Bazley's matrices for the lowest S state of two particles of masses 3/2 and 1 around a charge 10

In the continuum, with a fixed nucleus, in units of 1/10 bohr and 100 hartree,
H = p₁²/3 + p₂²/2 − 1/r₁ − 1/r₂ + 1/(10r₁₂).
Bound E, the bottom of the spectrum with L = 0 and even parity.

Final and intermediate bounds are rounded outwards (lower ones down, upper ones up). Gaps come from the printed bounds.

1. No repulsion. The lowest S levels Eₖ are −5/4 (1s1s), −7/8 (1s2s), −29/36 (1s3s) and −25/32 (1s4s), with the continuum at −3/4, so E ≥ −1.25. The radial functions, before normalizing, are
1s of particle 1: e^(−3r/2); 1s of particle 2: e^(−r); 2s of particle 2: (2 − r)e^(−r/2); 3s of particle 2: (27 − 18r + 2r²)e^(−r/3).

2. The matrix B of r₁₂. With x < y the two radii, r₁₂'s Legendre series contains (x²/(3y) + y)P₀. Call the radial integrals Dₖ. For example, particle 1's 1s cloud, spherically averaged, lies at a mean distance r + 4/(9r) − (4/(9r) + 1/3)e^(−3r) from a point at radius r.
B₁₁ = D₀ = 1.852
B₁₂ = D₀ ≈ −0.496624
B₂₂ = D₀ ≈ 6.10059
B₁₃ = D₀ ≈ −0.212197
B₂₃ = D₀ ≈ −1.82474
B₃₃ = D₀ ≈ 13.5463

3. Projecting the repulsion. On any span of these states, 1/(10r₁₂) ≥ B⁻¹/10 by Cauchy–Schwarz, while states outside it keep at least the next bare level. With 1s1s alone, B₁₁ = 1.852 gives E ≥ min(−5/4 + 1/(10·1.852), −7/8) = −2215/1852 ≥ −1.19601.
For more states, let M = 10B + diag(1/(Eₖ − e)). By Sylvester's law of inertia, the projected operator has as many levels below e as there are Eₖ < e, less the number of M's negative pivots. Each M below comes from the rounded B, and its pivots have the same signs with the exact B.
With 1s2s added, at e = −1.19487, above one bare level, M ≈ [0.38106, −4.966240; −4.966240, 64.13217] has pivots 0.38, −0.59. So E ≥ −1.19487.
With 1s3s added, at e = −1.19458, above one bare level, M ≈ [0.47597, −4.966240, −2.121970; −4.966240, 64.13501, −18.24740; −2.121970, −18.24740, 138.0335] has pivots 0.48, 12.3, −3.85. So E ≥ −1.19458.
Likewise, at e = −0.85751, above two bare levels, M ≈ [15.97216, −4.966240, −2.121970; −4.966240, 3.83037, −18.24740; −2.121970, −18.24740, 154.7106] has pivots 16.0, 2.29, −1.94, so the second S level is at least −0.85751.

4. A trial state. Couple the orbitals e^(−3r) (s) and e^(−2r) (s), which have ⟨p²⟩ = 9 and 4, and ⟨1/r⟩ = 3 and 2.
The first has the potential 1/r − (1/r + 3)e^(−6r), which over the second's radial density 32r²e^(−4r) gives F⁰ = 2 − 0.32 − 0.192 = 1.488.
Multiplying the exponents by t gives ⟨H⟩ ≤ 5t² − 4.8512t, whose minimum at t ≈ 0.4851 proves E ≤ −1.17670.

Result: −1.19458 ≤ E ≤ −1.17670. Relative to the trial energy's rise above step 1, 0.0733, the gaps are 26.3% (one state), 24.8% (two states) and 24.4% (three states). A large basis gives −1.17762 (uncertified), 0.01696 above the lower bound and 0.00092 below the upper. Removing the outer particle within this sector takes between 42.6 and 44.5 hartrees.